BC₂¹⁶⁺ as a scalene triangle: a two-sided bound from Temple's inequality, with the next level bounded by Sturmians

An electron moves around these fixed nuclei, with positions (x, y, z) in bohr:
  1: charge 5 at (−0.11, 0.07, 0)
  2: charge 6 at (−0.03, −0.09, 0)
  3: charge 6 at (0.09, 0.05, 0)
E is the ground-state energy. In atomic units, without the constant repulsion between the nuclei, H = −∇²/2 + V, where V is the sum over the nuclei of −(charge)/(distance from the nucleus). Write Δ for ∇².
A variational calculation with many Gaussians gives E ≈ −79.06 (computed). It guides the search, but the proof does not rely on it. The task is to bound E from both sides, without a basis set. Proved bounds are rounded outwards at each step, and the window comes from the printed bounds.

Let E₁ be the next level among states that are even in z, as the lowest one is. On these states (H − E)(H − E₁) ≥ 0, as no level lies between. For a trial state with mean ⟨H⟩ < E₁ and variance σ² = ⟨H²⟩ − ⟨H⟩², that gives
  ⟨H⟩ − σ²/(E₁ − ⟨H⟩) ≤ E ≤ ⟨H⟩ (Temple's inequality).
E₁ may be replaced by a proved lower bound that is still above ⟨H⟩, but not by a variational estimate, which is too high. So first bound E₁ from below.

Let T = (k² − ∇²)/2. By the Birman–Schwinger principle, H has as many levels below −k²/2 as −kT⁻¹V has eigenvalues above k. For one nucleus of charge Z, that operator's eigenvalues are Z/n, and its eigenfunctions are the Sturmians of shell n, which are hydrogen-like orbitals that all have the exponent k. Keep the shells n ≤ N on each nucleus, and raise its other eigenvalues to Z/(N + 1). In the inner product ⟨f|T|g⟩, that gives
  −kT⁻¹V ≤ C + F,
where the number C is the sum of Z/(N + 1) over the nuclei, and F is the sum of Z(1/n − 1/(N + 1)) times the projection on each shell that is kept. F has finite rank, so its eigenvalues are those of a small matrix of the Sturmians' overlaps. These are polynomials times exponentials, such as (1 + kR) exp(−kR) for two 1s Sturmians a distance R apart. If C plus F's second largest eigenvalue on these states is at most k, then E₁ ≥ −k²/2. Each step tries one more shell on each group of nuclei, up to N = 3, and keeps the best if it gains enough. Here are the smallest such k, rounded up, as shells are added, where N is listed for the groups of nuclei {1}, {2} and {3}:
  N | size of the matrix | C | k | F's two largest eigenvalues | −k²/2, rounded down
  1, 1, 1 | 3 | 8.500 | 10.3 | 5.257, 1.751 | −54
  2, 1, 1 | 6 | 7.667 | 9.92 | 6.100, 2.246 | −50
  1, 2, 1 | 6 | 7.500 | 9.91 | 6.293, 2.405 | −50 (kept)
  1, 1, 2 | 6 | 7.500 | 10.1 | 6.210, 2.564 | −52
  2, 2, 1 | 9 | 6.667 | 9.34 | 7.230, 2.672 | −44 (kept)
  1, 3, 1 | 12 | 7.000 | 9.87 | 6.785, 2.866 | −49
  1, 2, 2 | 9 | 6.500 | 9.51 | 7.334, 3.005 | −46
  3, 2, 1 | 15 | 6.250 | 9.29 | 7.643, 3.039 | −44
  2, 3, 1 | 15 | 6.167 | 9.31 | 7.724, 3.142 | −44
  2, 2, 2 | 12 | 5.667 | 9.01 | 8.272, 3.343 | −41 (kept)
One more step, not shown, raises the bound by less than 5% of its distance from the computed E, so it is not kept. At k = 9.01, the condition was verified in interval arithmetic, which proves E₁ ≥ −41.

Terms that are alike share a coefficient, and are written as sums:
  Σ is over all the nuclei
  Σ_A is over nucleus 1
  Σ_B is over nucleus 2
  Σ_C is over nucleus 3
  Σ_K is over the pair (1, 2), 0.18 apart
  Σ_L is over the pair (1, 3), 0.20 apart
  Σ_M is over the pair (2, 3), 0.18 apart
  Σ_T is over the triple (1, 2, 3)
Inside a sum, a, b and d are the electron's distances from the first, second and third nucleus. So |∇a| = 1 and Δa = 2/a, and c = ∇a·∇b is the cosine of the angle between the directions to the two nuclei. Also r² = x² + y² + z².

Now take ψ = P, with P a combination of Slater-like functions, so that Hψ = VP − ΔP/2. The variance is the mean square of Hψ/ψ − ⟨H⟩, the deviation of the local energy. The tables of regions show where that is large, but do not steer the search. Each round scans a fixed list of functions, with exponents and constants sized from the variational calculation, skipping any that are nearly combinations of those in use. Of the candidates that do not raise ⟨H⟩ too far, it keeps the one that gives the least σ². The others shown are sampled afterwards, favouring a low σ² or ⟨H⟩ but leaving out near-ties with the one kept. These rounds are only computed, and the last state is then treated rigorously.

Using the computed E, draw an exponent at random near 0.9√(−2E), and round it. Start with equal orbitals on all the nuclei, P = Σ(exp(−12a)).
Then ⟨H⟩ ≈ −76 and σ² ≈ 1800. Temple's correction is about 1800/35 ≈ 51.

Round 1. The variance comes from these regions:
  region | probability | share of σ² | mean deviation there
  within 0.05 of nucleus 1 | 3% | 40% | 90
  within 0.05 of nucleus 2 | 4% | 21% | 60
  within 0.05 of nucleus 3 | 3% | 24% | 70
  in between | 88% | 15% | −9
  over 0.3 from every nucleus | 2% | under 0.5% | −5
Some of the candidates have these Laplacians:
  f = Σ_B(a exp(−20a)), Δf = Σ_B((2/a − 80 + 400a) exp(−20a)).
  f = exp(−12√(0.05 + r²)), Δf = (144r²/(0.05 + r²) + 12r²/((0.05 + r²)√(0.05 + r²)) − 36/√(0.05 + r²)) exp(−12√(0.05 + r²)).
  f = Σ_K(exp(−10a − 10b)), Δf = Σ_K((−20/a − 20/b + 200 + 200c) exp(−10a − 10b)).
  f = Σ_M((b² − a²) exp(−40b)), Δf = Σ_M((80a²/b − 240b − 1600a² + 160ac + 1600b²) exp(−40b)).
With the coefficients that minimize σ² for each of the 90 candidates, the results include:
  function | its coefficient | ⟨H⟩ | σ²
  Σ_T(exp(−4a − 4b − 4d)) | 11 | −78.66 | 64.2
  Σ_B(a exp(−20a)) | 8.0 | −77.05 | 1150
  exp(−12√(0.05 + r²)) | 14 | −78.40 | 96.6
  Σ_T((a + b + d) exp(−4a − 4b − 4d)) | 10 | −76.92 | 222
  Σ_K(exp(−10a − 10b)) | no gain (meaning under about 1%)
  Σ_M((b² − a²) exp(−40b)) | 5.5 | −76.77 | 1410
Keep Σ_T(exp(−4a − 4b − 4d)). Rounded, P = Σ(exp(−12a)) + 10 Σ_T(exp(−4a − 4b − 4d)).
Then ⟨H⟩ ≈ −78.7 and σ² ≈ 65. Temple's correction is about 65/38 ≈ 1.7.

Round 2. The variance comes from these regions:
  region | probability | share of σ² | mean deviation there
  within 0.05 of nucleus 1 | 3% | 44% | 24
  within 0.05 of nucleus 2 | 3% | 2% | −4
  within 0.05 of nucleus 3 | 2% | 1% | −1
  in between | 90% | 53% | −1
  over 0.3 from every nucleus | 2% | under 0.5% | −2.2
Some of the candidates have these Laplacians:
  f = Σ_K(exp(−6a − 12b)), Δf = Σ_K((−12/a − 24/b + 180 + 144c) exp(−6a − 12b)).
  f = Σ_K(a exp(−12b)), Δf = Σ_K((2/a − 24a/b + 144a − 24c) exp(−12b)).
  f = Σ_K(exp(−12a − 6b)), Δf = Σ_K((−24/a − 12/b + 180 + 144c) exp(−12a − 6b)).
  f = Σ_C(a² exp(−40a)), Δf = Σ_C((6 − 240a + 1600a²) exp(−40a)).
  f = Σ_L((b² − a²) exp(−20b)), Δf = Σ_L((40a²/b − 120b − 400a² + 80ac + 400b²) exp(−20b)).
With the coefficients that minimize σ² for each of the 89 candidates, the results include:
  function | its coefficient | ⟨H⟩ | σ²
  Σ_K(exp(−6a − 12b)) | no gain
  Σ_K(a exp(−12b)) | 3.7 | −78.85 | 40.9
  Σ_K(exp(−12a − 6b)) | −1.6 | −78.90 | 24.5
  exp(−12√(0.05 + r²)) | 8.5 | −78.92 | 31.8
  Σ_C(a² exp(−40a)) | no gain
  Σ_T((a + b + d) exp(−4a − 4b − 4d)) | 4.7 | −78.83 | 31.1
  Σ_L((b² − a²) exp(−20b)) | −2.7 | −78.67 | 62.3
Keep Σ_K(exp(−12a − 6b)). Rounded, P = Σ(exp(−12a)) + 9 Σ_T(exp(−4a − 4b − 4d)) − 1.6 Σ_K(exp(−12a − 6b)).
Then ⟨H⟩ ≈ −78.90 and σ² ≈ 25. Temple's correction is about 25/38 ≈ 0.66.

Round 3. The variance comes from these regions:
  region | probability | share of σ² | mean deviation there
  within 0.05 of nucleus 1 | 2% | 3% | 1
  within 0.05 of nucleus 2 | 3% | 2% | −1.9
  within 0.05 of nucleus 3 | 3% | 12% | 5
  in between | 90% | 83% | −0.1
  over 0.3 from every nucleus | 2% | under 0.5% | −1.1
Some of the candidates have these Laplacians:
  f = Σ_C(a exp(−12a)), Δf = Σ_C((2/a − 48 + 144a) exp(−12a)).
  f = Σ_C(exp(−12a)/(0.2 + a)), Δf = Σ_C((−24/(a(0.2 + a)) + 144/(0.2 + a) − 2/(a(0.2 + a)²) + 24/(0.2 + a)² + 2/(0.2 + a)³) exp(−12a)).
With the coefficients that minimize σ² for each of the 88 candidates, the results include:
  function | its coefficient | ⟨H⟩ | σ²
  Σ_C(a exp(−12a)) | 2.3 | −78.96 | 15.8
  Σ_L((b² − a²) exp(−20b)) | 1.3 | −78.91 | 23.8
  exp(−12√(0.05 + r²)) | 5.3 | −78.99 | 11.6
  Σ_C(exp(−12a)/(0.2 + a)) | −0.029 | −78.93 | 21.3
Keep exp(−12√(0.05 + r²)). Rounded, P = Σ(exp(−12a)) + 6 Σ_T(exp(−4a − 4b − 4d)) − 1.1 Σ_K(exp(−12a − 6b)) + 5 exp(−12√(0.05 + r²)).
Then ⟨H⟩ ≈ −78.99 and σ² ≈ 12. Temple's correction is about 12/38 ≈ 0.32.

Round 4. The variance comes from these regions:
  region | probability | share of σ² | mean deviation there
  within 0.05 of nucleus 1 | 2% | 16% | 3
  within 0.05 of nucleus 2 | 3% | 11% | −7
  within 0.05 of nucleus 3 | 3% | 7% | within ±0.5
  in between | 90% | 65% | 0.1
  over 0.3 from every nucleus | 2% | 1% | 1.7
Some of the candidates have these Laplacians:
  f = Σ_M(ab exp(−6a − 6b)), Δf = Σ_M((2a/b + 2b/a − 12a(2 + c) − 12b(2 + c) + 2c + 72ab(1 + c)) exp(−6a − 6b)).
  f = Σ_A(exp(−12a)/(0.5 + a)), Δf = Σ_A((−24/(a(0.5 + a)) + 144/(0.5 + a) − 2/(a(0.5 + a)²) + 24/(0.5 + a)² + 2/(0.5 + a)³) exp(−12a)).
  f = Σ_K((a + b)² exp(−6a − 6b)), Δf = Σ_K((4(a + b)/a − 12(a + b)²/a + 4(a + b)/b − 12(a + b)²/b + 4(1 + c) − 48(1 + c)(a + b) + 72(1 + c)(a + b)²) exp(−6a − 6b)).
  f = Σ_L(exp(−12a)/(0.2 + b)), Δf = Σ_L((−24/(a(0.2 + b)) + 144/(0.2 + b) − 2/(b(0.2 + b)²) + 24c/(0.2 + b)² + 2/(0.2 + b)³) exp(−12a)).
With the coefficients that minimize σ² for each of the 87 candidates, the results include:
  function | its coefficient | ⟨H⟩ | σ²
  Σ_M(ab exp(−6a − 6b)) | −10 | −78.995 | 10.5
  Σ_A(exp(−12a)/(0.5 + a)) | −0.18 | −79.025 | 6.28
  Σ_K((a + b)² exp(−6a − 6b)) | −1.9 | −78.998 | 10.8
  Σ_L(exp(−12a)/(0.2 + b)) | −0.17 | −79.035 | 5.23
Keep Σ_L(exp(−12a)/(0.2 + b)). Rounded, P = Σ(exp(−12a)) + 5 Σ_T(exp(−4a − 4b − 4d)) − 0.1 Σ_K(exp(−12a − 6b)) + 6 exp(−12√(0.05 + r²)) − 0.17 Σ_L(exp(−12a)/(0.2 + b)).
Then ⟨H⟩ ≈ −79.04 and σ² ≈ 5.3. Temple's correction is about 5.3/38 ≈ 0.14.

Round 5. The variance comes from these regions:
  region | probability | share of σ² | mean deviation there
  within 0.05 of nucleus 1 | 2% | 6% | −2.3
  within 0.05 of nucleus 2 | 3% | 12% | −2.4
  within 0.05 of nucleus 3 | 3% | 18% | −1
  in between | 90% | 61% | 0.1
  over 0.3 from every nucleus | 2% | 3% | 2.4
Some of the candidates have these Laplacians:
  f = Σ_C(a exp(−20a)), Δf = Σ_C((2/a − 80 + 400a) exp(−20a)).
  f = z² exp(−12√(0.05 + r²))/(0.05 + r²), Δf = (2/(0.05 + r²) − 84z²/((0.05 + r²)√(0.05 + r²)) − 14z²/(0.05 + r²)² + 144r²z²/(0.05 + r²)² + 60r²z²/((0.05 + r²)²√(0.05 + r²)) + 8r²z²/(0.05 + r²)³) exp(−12√(0.05 + r²)).
  f = Σ_A(a³ exp(−12a)), Δf = Σ_A((12a − 96a² + 144a³) exp(−12a)).
  f = Σ_L(a exp(−12b)), Δf = Σ_L((2/a − 24a/b + 144a − 24c) exp(−12b)).
With the coefficients that minimize σ² for each of the 86 candidates, the results include:
  function | its coefficient | ⟨H⟩ | σ²
  Σ_C(a exp(−20a)) | 1.1 | −79.039 | 4.03
  z² exp(−12√(0.05 + r²))/(0.05 + r²) | −2.7 | −79.044 | 3.85
  Σ_A(a³ exp(−12a)) | −7.8 | −79.039 | 4.97
  Σ_L(a exp(−12b)) | −0.15 | −79.035 | 5.15
Keep z² exp(−12√(0.05 + r²))/(0.05 + r²). Rounded, P = Σ(exp(−12a)) + 4.7 Σ_T(exp(−4a − 4b − 4d)) − 0.05 Σ_K(exp(−12a − 6b)) + 7 exp(−12√(0.05 + r²)) − 0.17 Σ_L(exp(−12a)/(0.2 + b)) − 3z² exp(−12√(0.05 + r²))/(0.05 + r²).
Then ⟨H⟩ ≈ −79.04 and σ² ≈ 3.9. Temple's correction is about 3.9/38 ≈ 0.10.
One more round still finds a gain, but only five rounds were planned, so stop here.

For the last state kept, integration with interval arithmetic on boxes, with separate bounds at the nuclei and far away, gives −79.054 ≤ ⟨H⟩ ≤ −79.033 and σ² ≤ 3.92. Temple's correction is at most 3.92/38.0 ≤ 0.104, which proves −79.158 ≤ E ≤ −79.033, a window of 0.13.